Casimir inequalities for the spin-(½, ½, 1) Heisenberg three-leg ladder

Each cell n ∈ ℤ has spins aₙ, bₙ and cₙ of lengths ½, ½ and 1 (ħ = 1), and

H = Σₙ [2 (aₙ·aₙ₊₁ + bₙ·bₙ₊₁ + cₙ·cₙ₊₁) − aₙ·bₙ − bₙ·cₙ].

Bound the ground-state energy per cell, e, in exact rationals by adding angular momenta.

Bounds and percentage ranges are rounded outwards (lower ends down, upper ends up). The gap and percentages come from the printed bounds.

Averaged over n, let x = ⟨aₙ·aₙ₊₁⟩, y = ⟨bₙ·bₙ₊₁⟩, z = ⟨cₙ·cₙ₊₁⟩, u = ⟨aₙ·bₙ⟩ and v = ⟨bₙ·cₙ⟩, so that e = 2x + 2y + 2z − u − v. A block here is two groups of spins, with one coupling inside each and one between them. The pairs in a group of total length A add up to [A(A + 1) − Σs(s + 1)]/2, and groups of lengths A ≥ B have a scalar product in [−B(A + 1), AB]. A block's lowest level is a linear inequality on the means, and a linear program combines these.

Single bonds give x ≥ −3/4, y ≥ −3/4, z ≥ −2, u ≤ 1/4 and v ≤ 1/2, so e ≥ −3/2 − 3/2 − 4 − 1/4 − 1/2 = −31/4 = −7.75.

Blocks of three spins:
- a₂·(a₁ + a₃) ≥ −½×(1 + 1), so x ≥ −1/2 (the last optimum had −3/4).
- b₂·(b₁ + b₃) ≥ −½×(1 + 1), so y ≥ −1/2 (was −3/4).
- c₂·(c₁ + c₃) ≥ −1×(2 + 1), so z ≥ −3/2 (was −2).
Then e = 2x + 2y + 2z − u − v ≥ −1 − 1 − 3 − 1/4 − 1/2 = −23/4 = −5.75. An optimal point is x = −1/2, y = −1/2, z = −3/2, u = 1/4, v = 1/2. Such blocks of four, five or six gain nothing in x, y, z, u and v alone.

All two-group blocks of up to six among seven consecutive spins (ordered a₁, b₁, c₁, a₂, …), with 15 unknowns, stay at −23/4.

From above, take products of blocks in which two groups at full length are coupled to their least total spin. The projection theorem gives the moments, and a bond between blocks has their product. Periods of 1, 2 and 3 cells were searched.
- Single spins, repeated every two cells: point a₁, b₁, c₁ up and a₂, b₂, c₂ down. Then x = −1/4, y = −1/4, z = −1, u = 1/4 and v = 1/2, so e ≤ −15/4 = −3.75.
- Pairs: nothing lower was found.
- Up to five spins: nothing lower was found.

Numerically, locally translation-invariant density matrices on 9 spins certify e ≥ −5.277 (0.5 s for the best cluster tried), and a matrix-product state of bond dimension 32 certifies e ≤ −4.943 (1 s). The gap between the rational bounds −23/4 and −15/4 is 2.00, about 40% of |e| ≈ 4.943. By the numerical bounds, the rational lower bound's own error is 23 to 41% of that gap.

The matrix-product state has x = −0.427, y = −0.404, z = −1.364, u = 0.172 and v = 0.382 (uncertified). Its excess over −23/4, which includes its own error, is the sum of each inequality's slack times its multiplier:

inequality | slack | multiplier | product
x ≥ −1/2 | 0.073 | 2 | 0.146
y ≥ −1/2 | 0.096 | 2 | 0.192
z ≥ −3/2 | 0.136 | 2 | 0.272
u ≤ 1/4 | 0.078 | 1 | 0.078
v ≤ 1/2 | 0.118 | 1 | 0.118

These products, from the rounded means, add up to 0.806.